Searching for the best lower bound from a fixed number of operators: 4 electrons in 4 orbitals of the allyl radical beside the allyl radical, 2.90 Å apart

The allyl radical beside the allyl radical, stacked in parallel 2.90 Å apart (atoms 1 to 8 are the first one's). Bond lengths in Å: C2–C3, C9–C10, C10–C11 1.37. We keep 4 electrons in 4 delocalized RHF/6-31G orbitals, named by their main parts, and freeze the other 42. Filled in the mean field: 1 = [p(C1) − py(C9) − p(C10)] + [p(C3) − p(C10) − py(C11)], 2 = [p(C1) − py(C9) − p(C10)] − [p(C3) − p(C10) − py(C11)]. Empty: 3 = p(C2) − p(C3) − p(C11), 4 = πy*(C9–C10–C11).

Let a_p and b_p remove an up and a down electron from orbital p, and E_pq = a_p†a_q + b_p†b_q. Then H = Σ h_pq E_pq + ½ Σ (pq|rs) (E_pq E_rs − δ_qr E_ps) is defined by these rounded integrals, with h_pq = h_qp and (pq|rs) = (qp|rs) = (rs|pq). Any others are set to zero. That can drop small repulsion integrals, apart from their mean field, which we add to h. With that and the rounding, this H is only a model of the active space. Energies are in millihartree.
h11 = −1279, h22 = −962, h33 = −710, h44 = −881, h13 = −22, h14 = −60, h23 = 86, h24 = −19, h34 = −62
(11|11) = 404, (11|22) = 260, (11|33) = 231, (11|44) = 411, (22|22) = 272, (22|33) = 271, (22|44) = 264, (33|33) = 371, (33|44) = 239, (44|44) = 443
(12|12) = 49, (13|13) = 29, (14|14) = 95, (23|23) = 74, (24|24) = 44, (34|34) = 43
(11|13) = 14, (11|14) = 51, (11|23) = −60, (11|24) = 14, (11|34) = 39, (22|13) = −3, (22|14) = −16, (22|34) = −3, (33|12) = 5, (33|13) = −8, (33|14) = −3, (33|23) = 59, (33|24) = −21, (33|34) = −25, (44|12) = −16, (44|13) = 27, (44|14) = 53, (44|23) = −56, (44|24) = 29, (44|34) = 30
(12|13) = −34, (12|14) = 8, (12|23) = −15, (12|24) = −42, (12|34) = 34, (13|14) = 15, (13|23) = 10, (13|24) = 30, (13|34) = −20, (14|23) = 11, (14|24) = −10, (14|34) = 20, (23|24) = −3, (23|34) = −37, (24|34) = −26

E₀ is the lowest energy of this finite-basis H for 4 electrons with total spin 0. ⟨H⟩ is linear in the moments γ_pq = ⟨E_pq⟩ and Γ(pq|rs) = ⟨E_pq E_rs⟩ − δ_qr γ_ps, the spin-free one- and two-electron reduced density matrices (RDMs). As H is real, we can take the state to be real, with γ_pq = γ_qp and Γ(pq|rs) = Γ(rs|pq) = Γ(qp|sr). Minimizing ⟨H⟩ over all values of the moments that meet a chosen set of necessary conditions is a semidefinite program, and gives a lower bound (the variational 2-RDM method, or bootstrap).

Our operators are the excitations E_pq, the triplet excitations M_pq = √6 b_p†a_q, the singlet pairs S_pq = b_q a_p + b_p a_q, the triplet pairs T_pq = √6 a_q a_p, the hole pairs S† and T†, and c_p = √2 a_p and c†. The square roots only clear fractions. Averaging a state over all directions of its spin leaves γ and Γ unchanged, so we always do so, for trial states too. Then γ and Γ determine the averages of our operators' products. Normal ordering gives
⟨M_pq†M_rs⟩ = 3δ_pr γ_qs − Γ(qp|rs) − 2Γ(qs|rp)
⟨S_pq†S_rs⟩ = Γ(pr|qs) + Γ(ps|qr)
For holes, add 2δ_pq w_rs + 2δ_rs w_pq − δ_ps w_rq − δ_rq w_ps to each Γ(pq|rs), where w = δ − γ.

The N-representability conditions that we impose are:
- Sum rules, two for the number of electrons and one for the total spin: Σ γ_pp = 4, Σ_r Γ(pq|rr) = 3γ_pq and Σ_r Γ(pr|rq) = 0.
- Box bounds: 0 ≤ γ_pp ≤ 2, 0 ≤ Γ(pp|qq) ≤ 4, and any other γ is within ±1 and Γ within ±2.
- ⟨A†A⟩ ≥ 0 for each single operator A above.
- The square O†O has ⟨O†O⟩ ≥ 0 for every real combination O of the operators in a chosen basis, so that their moment matrix ⟨A†B⟩ is positive semidefinite. It has a block for each type of operator, and the constant 1 counts as type E. Complete blocks give the P (S, T), Q (S†, T†) and G (E, M) conditions.

This H is small enough to diagonalize, so we do that first. To make a trial state, we take the main kets of the exact lowest state, and optimize and round their amplitudes. This trial state, which we don't normalize, gives an upper bound. In its kets, pq creates the singlet pair a_p†b_q† + a_q†b_p†, and pp creates a_p†b_p†.
ψ = 200|11 22⟩ − 30|11 33⟩ − 23|22 44⟩ − 13|13 24⟩ + 7|11 23⟩ − 7|11 44⟩ − 6|14 23⟩ + 5|12 33⟩ − 5|22 34⟩ + 5|33 44⟩ − 4|22 33⟩ − 3|12 44⟩
Its energy is U ≈ −2895.675, and its correlation energy, counted from its first ket, is 32. The orbitals hold 1.96, 1.94, 0.06 and 0.04 electrons. By the gap we mean U minus the lower bound, and by a gain or loss a rise or fall of the lower bound. We also solve with complete blocks beforehand, and use that bound and E₀ to judge our progress and decide when to stop.

We start with these operators in the basis:
Complete blocks: E
The bound is then −2933.9.

We may add 13 operators, and want the smallest gap. We first choose them greedily. At each step we look for single operators or small groups that would rule out the current minimizer, and shortlist them, mainly by cheap estimates that use ψ. We try each candidate by solving again, and keep the one that raises the bound most per operator. Those that we show or work through are picked afterwards: the winner, and a sample that favours large gains and violations. Choices are made before rounding, and ties or very near ties are broken arbitrarily. Gains, losses and computed bounds follow from the rounded gaps, so a very small gain or loss shows as zero. Moments, matrix entries, weights and other diagnostics are each rounded from unrounded values, so they can disagree in the last digits, or show as zero when small. Numbers are computed in floating point unless they are called proved. Proved bounds are rounded outwards, and the windows between them come from the printed numbers, as do percentages. By the minimizer we mean the optimal moments, taken near their analytic centre if they aren't unique.

The dual solution is a certificate: it writes ⟨H⟩ as the bound plus nonnegative terms, such as weighted squares. A term's slack is its value in ψ, so the slacks add up to the gap and show where the bound, or ψ, falls short. In a tight certificate, an operator's square can therefore have a large weight only if the operator nearly annihilates ψ. A certificate's split into squares isn't unique, so squares that we quote in different places can come from different splits. If a square averages to −v at the minimizer, forcing it up to zero should raise the bound by about kv²/2, where k is its stiffness. A new operator often gains more than that, since it allows other squares too. One extra solve gives the stiffness of every square: 1/k = gᵀ(∇²Φ)⁻¹g, where g is the gradient of that average with respect to the independent moments, and Φ = −μ Σ log det is the interior-point solver's barrier, summed over the blocks and scalar inequalities, at the central path's point with μ = gap/200.

Step 1. The gap is 38.2. We try 22 candidates, and show 12.
(a) The minimizer has Γ(23|23) = −0.57 (−0.29 in ψ; coefficient 74 in ⟨H⟩, counting every term with this moment), Γ(22|22) = 1.81 and Γ(33|33) = 0. For O = S33 + 0.3 S22,
⟨O†O⟩ = 2Γ(33|33) + 0.18Γ(22|22) + 1.2Γ(23|23) = 0.00 + 0.33 − 0.68 = −0.35, against 0.092 in ψ.
Adding S22 and S33 would give the enlarged matrix the lowest eigenvalue −0.33, whose eigenvector's square has stiffness 110, which suggests a gain of 6.0. They gain 8.7.
(b) The minimizer has Γ(14|14) = −0.55 (−0.22 in ψ; coefficient 95 in ⟨H⟩), γ11 = 1.92, γ44 = 0.08, Γ(11|44) = 0.08 and Γ(14|41) = 0.08. For O = M14 − 0.3 M41,
⟨O†O⟩ = [3γ44 − 2Γ(11|44) − Γ(14|41)] + 0.09[3γ11 − 2Γ(11|44) − Γ(14|41)] + 1.8Γ(14|14) = 0.00 + 0.50 − 0.99 = −0.49, against 0.23 in ψ.
Adding M14 and M41 would give eigenvalue −0.46 and stiffness 68, so we expect 7.2. They gain 8.9.
(c) The minimizer has Γ(14|14) = −0.55 (−0.22 in ψ; coefficient 95 in ⟨H⟩) and Γ(23|23) = −0.57 (−0.29 in ψ; coefficient 74 in ⟨H⟩). For A = S11†, B = S22†, C = S33† and D = S44†,
⟨A†A⟩ = 4 − 4γ11 + 2Γ(11|11) = 0
⟨A†B⟩ = 2Γ(12|12) = 0.00, ⟨B†B⟩ = 4 − 4γ22 + 2Γ(22|22) = 0
⟨A†C⟩ = 2Γ(13|13) = −0.58, ⟨B†C⟩ = 2Γ(23|23) = −1.14, ⟨C†C⟩ = 4 − 4γ33 + 2Γ(33|33) = 3.64
⟨A†D⟩ = 2Γ(14|14) = −1.10, ⟨B†D⟩ = 2Γ(24|24) = −0.61, ⟨C†D⟩ = 2Γ(34|34) = −0.01, ⟨D†D⟩ = 4 − 4γ44 + 2Γ(44|44) = 3.67
So O = A + B + 0.4C + 0.4D has ⟨O†O⟩ = −1.6, against 0.46 in ψ.
Adding S11†, S22†, S33† and S44† would give eigenvalue −0.69 and stiffness 44, so we expect 10. They gain 23.6.
Gains from other candidates: M23 and M32 → 8.8; S11, S22 and S33 → 10.2; S11, S22, S33 and S44 → 23.4; S11 and S44 → 8.2; S22, S33 and S44 → 13.9; S11†, S22† and S33† → 12.0; S22† and S44† → 2.2; T14 and T23 → 3.2; T14† and T23† → 3.2.
We keep S11†, S22†, S33† and S44†. To see why S11† and S44† go together, note that S11†|22 44⟩ = S44†|11 22⟩. These kets have amplitudes −23 and 200 in ψ, so they cancel in S11† + 0.12 S44†. Its square averages to 0.0068 in ψ, against 0.059 for S11† alone. The new certificate has S44† in the square of S11† + 0.7 S22† + 0.2 S44† + 0.13 S33†, with weight 41, and its cross terms with S44† supply 33 of the coefficient 95 of Γ(14|14) in ⟨H⟩.

Step 2. The gap is 14.61. We try 22 candidates, and show 12.
Terms with most slack, taking at most one from each block: the square of E12 − 0.3 E21 + 0.23 E34 − 0.19 E13 + … with weight 114 has 4.5.
(a) The minimizer has Γ(11|22) = 3.75 (3.81 in ψ) and Γ(13|24) = −0.28 (−0.19 in ψ; coefficient 60 in ⟨H⟩). For A = S12†, B = S13† and C = S34†,
⟨A†A⟩ = 2 − γ11 − γ22 + Γ(11|22) + Γ(12|21) = 0
⟨A†B⟩ = −γ23 + Γ(11|23) + Γ(12|31) = 0.04, ⟨B†B⟩ = 2 − γ11 − γ33 + Γ(11|33) + Γ(13|31) = 0.02
⟨A†C⟩ = Γ(13|24) + Γ(14|23) = −0.33, ⟨B†C⟩ = −γ14 + Γ(13|34) + Γ(14|33) = −0.01, ⟨C†C⟩ = 2 − γ33 − γ44 + Γ(33|44) + Γ(34|43) = 1.89
So O = A − 0.4B + 0.2C has ⟨O†O⟩ = −0.084, against 0.033 in ψ.
Adding S12†, S13† and S34† would give eigenvalue −0.081 and stiffness 690, so we expect 2.3. They gain 2.65, and separately they gain 0.24, 0.07 and 0.36.
(b) The minimizer has Γ(13|24) = −0.28 (−0.19 in ψ; coefficient 60 in ⟨H⟩) and Γ(12|34) = 0.00 (−0.05 in ψ; coefficient 68 in ⟨H⟩). For A = M14, B = M23, C = M32 and D = M41,
⟨A†A⟩ = 3γ44 − 2Γ(11|44) − Γ(14|41) = 0.09
⟨A†B⟩ = −2Γ(12|34) − Γ(14|32) = −0.01, ⟨B†B⟩ = 3γ33 − 2Γ(22|33) − Γ(23|32) = 0.22
⟨A†C⟩ = −2Γ(13|24) − Γ(14|23) = 0.61, ⟨B†C⟩ = −3Γ(23|23) = 1.09, ⟨C†C⟩ = 3γ22 − 2Γ(22|33) − Γ(23|32) = 5.65
⟨A†D⟩ = −3Γ(14|14) = 0.99, ⟨B†D⟩ = −2Γ(13|24) − Γ(14|23) = 0.61, ⟨C†D⟩ = −2Γ(12|34) − Γ(14|32) = −0.01, ⟨D†D⟩ = 3γ11 − 2Γ(11|44) − Γ(14|41) = 5.75
So O = A + 0.8B − 0.3C − 0.2D has ⟨O†O⟩ = −0.53, against 0.10 in ψ.
Adding M14, M23, M32 and M41 would give eigenvalue −0.31 and stiffness 68, so we expect 3.3. They gain 4.48.
Gains from other candidates: M14, M23 and M41 → 1.69; M14, M32 and M41 → 2.45; M14 and M41 → 0.85; M22, M23 and M24 → 0.66; S11 and S44 → 0.85; S23 and S33 → 0.17; S12† and S34† → 1.76; S13† → 0.07; S23† → 0.60; S24† → 0.40.
We keep M14, M23, M32 and M41. Note that M14|22 44⟩ = −M41|11 22⟩. These kets have amplitudes −23 and 200 in ψ, so they cancel in M14 − 0.12 M41. Its square averages to 0.030 in ψ, against 0.11 for M14 alone. The new certificate has M41 in the square of M14 + 0.41 M23 − 0.17 M41 − 0.13 M32, with weight 26, and its cross terms with M41 supply 27 of the coefficient 95 of Γ(14|14) in ⟨H⟩.

In tables, O combines the new operators, and perhaps some already in the basis, so that its square has a negative average at the minimizer.

Steps 3 to 7, showing only what we keep:
step | gap | add | O | ⟨O†O⟩ | in ψ | gain
3 | 10.13 | S23† | S23† − 0.9 S22† − 0.1 S33† | −0.093 | 0.0071 | 0.65
4 | 9.48 | M24 | M23 − M24 − 0.2 M32 | −0.23 | 0.061 | 0.80
5 | 8.68 | M13 | M13 + M14 − 0.2 M41 | −0.15 | 0.085 | 0.83
6 | 7.85 | M22 | M22 + 0.7 M13 − 0.7 M24 | −0.046 | 0.051 | 0.40
7 | 7.45 | M31 | M14 + 0.4 M13 − 0.16 M41 − 0.06 M31 − 0.06 M32 | −0.013 | 0.015 | 0.33

With 13 operators added, the bound is −2902.80 and the gap is 7.12.

Later choices can make earlier ones redundant, so we next try swaps. We take out each of the added operators in turn, try up to 20 likely others in its place, and list the best of them. For up to seven rounds we make the best swap, unless it gains very little. After the first round, a table may show only the best swap and a random sample of the others.

Swap 1. The gap is 7.12.
Slack in each block or other part of the certificate, leaving out any that rounds to zero: E 5.8, M 0.5, S† 0.8.
The off-diagonal moments that lower the minimizer's energy most, relative to ψ, are Γ(14|14) = −0.28 (−0.22 in ψ; coefficient 95 in ⟨H⟩), Γ(24|24) = −0.18 (−0.07 in ψ; coefficient 44 in ⟨H⟩), Γ(12|43) = −0.05 (−0.01 in ψ; coefficient 68 in ⟨H⟩) and Γ(13|13) = −0.13 (−0.04 in ψ; coefficient 29 in ⟨H⟩).
take out | gap without it | put in | gap then
M13 | 7.73 | S14† | 7.41
M14 | 10.54 | M33 | 10.13
M22 | 7.50 | M33 | 7.31
M23 | 10.30 | M33 | 9.85
M24 | 8.20 | S12† | 7.83
M31 | 7.45 | M42 | 7.30
M32 | 10.59 | S14† | 10.45
M41 | 11.40 | S34† | 11.09
S11† | 9.97 | S14† | 9.61
S22† | 11.50 | M42 | 9.65
S23† | 7.24 | M42 | 7.09
S33† | 10.46 | M42 | 10.24
S44† | 11.43 | M42 | 10.91
Without S23†, the minimizer has Γ(12|43) = −0.05 (−0.01 in ψ; coefficient 68 in ⟨H⟩) and Γ(24|24) = −0.19 (−0.07 in ψ; coefficient 44 in ⟨H⟩). For A = M24, B = M13, C = M42 and D = M41,
⟨A†A⟩ = 3γ44 − 2Γ(22|44) − Γ(24|42) = 0.0902
⟨A†B⟩ = −2Γ(12|43) − Γ(13|42) = 0.0635, ⟨B†B⟩ = 3γ33 − 2Γ(11|33) − Γ(13|31) = 0.072
⟨A†C⟩ = −3Γ(24|24) = 0.564, ⟨B†C⟩ = −Γ(13|24) − 2Γ(14|23) = 0.147, ⟨C†C⟩ = 3γ22 − 2Γ(22|44) − Γ(24|42) = 5.67
⟨A†D⟩ = −3Γ(14|24) = −0.170, ⟨B†D⟩ = −3Γ(13|14) = 0.12, ⟨C†D⟩ = 3γ12 − 2Γ(12|44) − Γ(14|42) = −0.04, ⟨D†D⟩ = 3γ11 − 2Γ(11|44) − Γ(14|41) = 5.79
So O = A − 0.7B − 0.1C + 0.04D has ⟨O†O⟩ = −0.010, against 0.051 in ψ.
We swap S23† for M42.

Swap 2. The gap is 7.09.
Terms with most slack: the square of E12 − 0.91 E33 − 0.79 E22 + 1.61 + … with weight 60 has 2.0; the square of S22† + 0.7 S11† + 0.21 S33† + 0.19 S44† with weight 23 has 0.8; the square of M14 + 0.87 M23 + 0.65 M22 − 0.26 M24 + … with weight 18 has 0.5.
take out | gap without it | put in | gap then
M13 | 7.67 | S34† | 7.52
M14 | 10.73 | M33 | 10.21
M22 | 8.42 | M33 | 7.32
M23 | 10.64 | S23† | 10.07
M24 | 8.24 | S24† | 7.83
M31 | 7.40 | M11 | 7.26
M32 | 10.55 | S14† | 10.38
M41 | 11.35 | S34† | 11.02
M42 | 7.24 | S23† | 7.12
S11† | 9.75 | M44 | 9.57
S22† | 9.85 | S34† | 9.58
S33† | 10.79 | S23† | 10.24
S44† | 11.13 | S23† | 10.91
These swaps would gain very little, if anything, so we stop.

A greedy search favours the blocks that it has already opened. So for each block that lacks more than 4 operators at the start, we also try filling it first, and using the others only once it stops gaining. In both stages we undo any last steps that gain little per operator. These are the operators picked, with the gap after each:
Block M first: M14, M23, M32 and M41 → 17.15; M33 → 16.39; M13 and M31 → 14.60; M24 → 13.03; M42 → 12.27; M12 and M43 → 11.79; M22 → 11.56.
Block S first: S11, S22, S33 and S44 → 14.82; S23 → 13.43; S34 → 11.46; S12 → 10.48; S24 → 10.26; S14 → 10.09; M14, M23, M32 and M41 → 5.84.
Block S† first: S11†, S22†, S33† and S44† → 14.61; S12†, S13† and S34† → 11.96; S24† → 11.33; S23† → 10.62; M14, M23, M32 and M41 → 7.22.
Block T first: T14 and T23 → 35.0; T24 → 34.1; T12 → 33.6; S11†, S22†, S33† and S44† → 14.56; M14, M23, M32 and M41 → 9.16; M22 → 8.43.
Block T† first: T14† and T23† → 35.0; T13† → 34.1; T34† → 33.6; S11†, S22†, S33† and S44† → 14.56; M14, M23, M32 and M41 → 9.16; M22 → 8.43.
We also try a beam search, with a tighter shortlist. It extends each basis by only its most promising candidates, and keeps the best four such bases of each size, counting those with equal gaps as one. It picks these, with the gap after each: S22 and S33 → 29.54; S11 and S44 → 14.82; S23 → 13.43; S34 → 11.46; M14, M23, M32 and M41 → 7.25; M31 → 6.76; T14† and T23† → 5.39.

We can also work downwards, by completing blocks and then repeatedly dropping the new operators that the certificate needs least, until few enough are left:
blocks completed | new operators | gap with them all | left after pruning | gap
all | 56 | 1.711 | M14, M23, M32, M41, S11, S12, S22, S23, S33, S34, S44, S11†, S44† | 6.71
We also try completing block M, but even that doesn't beat the greedy choice, so we don't prune it.

The best choice that we kept is M14, M23, M31, M32, M41, S11, S22, S23, S33, S34, S44, T14† and T23†, with a gap of 5.39 against the greedy 7.12. It has 5 operators in common with the greedy choice.

Completing every block, which gives all of P, Q and G, would leave a gap of 1.711. Adding the T1 and T2 conditions as well, ⟨O†O + OO†⟩ ≥ 0 for every cubic O, would leave 0.383.

The sum-of-squares certificate for the conditions that we chose, rounded to rational numbers and verified in exact arithmetic, proves E₀ ≥ −2901.07. These are some of its main squares:
weight | operator | slack
207 | E14 − 0.28 E22 − 0.22 E33 + 0.54 + … | 0.6
90 | E24 + 0.58 E13 − 0.4 E12 − 0.38 E21 + … | 0.9
84 | E33 + 0.97 E22 − 0.68 E34 − 1.98 + … | 0.9
48 | E23 − 0.52 E43 − 0.4 E12 + 0.17 E32 + … | 0.5
44 | S33 + 0.69 S23 + 0.38 S44 − 0.24 S34 + … | 0.4
23 | M14 + 0.62 M23 − 0.16 M41 − 0.15 M32 + … | 0.1
The sum E22 + E33 counts the electrons in orbital 2 and orbital 3 together, and that number fluctuates much less than its parts: its variance is 0.0089 in ψ, against 0.10 for E22 alone.
Since E24 takes an electron from the nearly empty πy*(C9–C10–C11), it nearly annihilates ψ, and its square averages to only 0.023 there.
The sum E22 + E33 counts the electrons in orbital 2 and orbital 3 together, and that number fluctuates much less than its parts: its variance is 0.0089 in ψ, against 0.11 for E33 alone.

With the trial state, we have proved −2901.07 ≤ E₀ ≤ −2895.67, a window of 5.40, or 17% of ψ's correlation energy. Our earlier diagonalization gave E₀ ≈ −2896.06, so the lower bound is off by 5.01 and the upper by 0.39.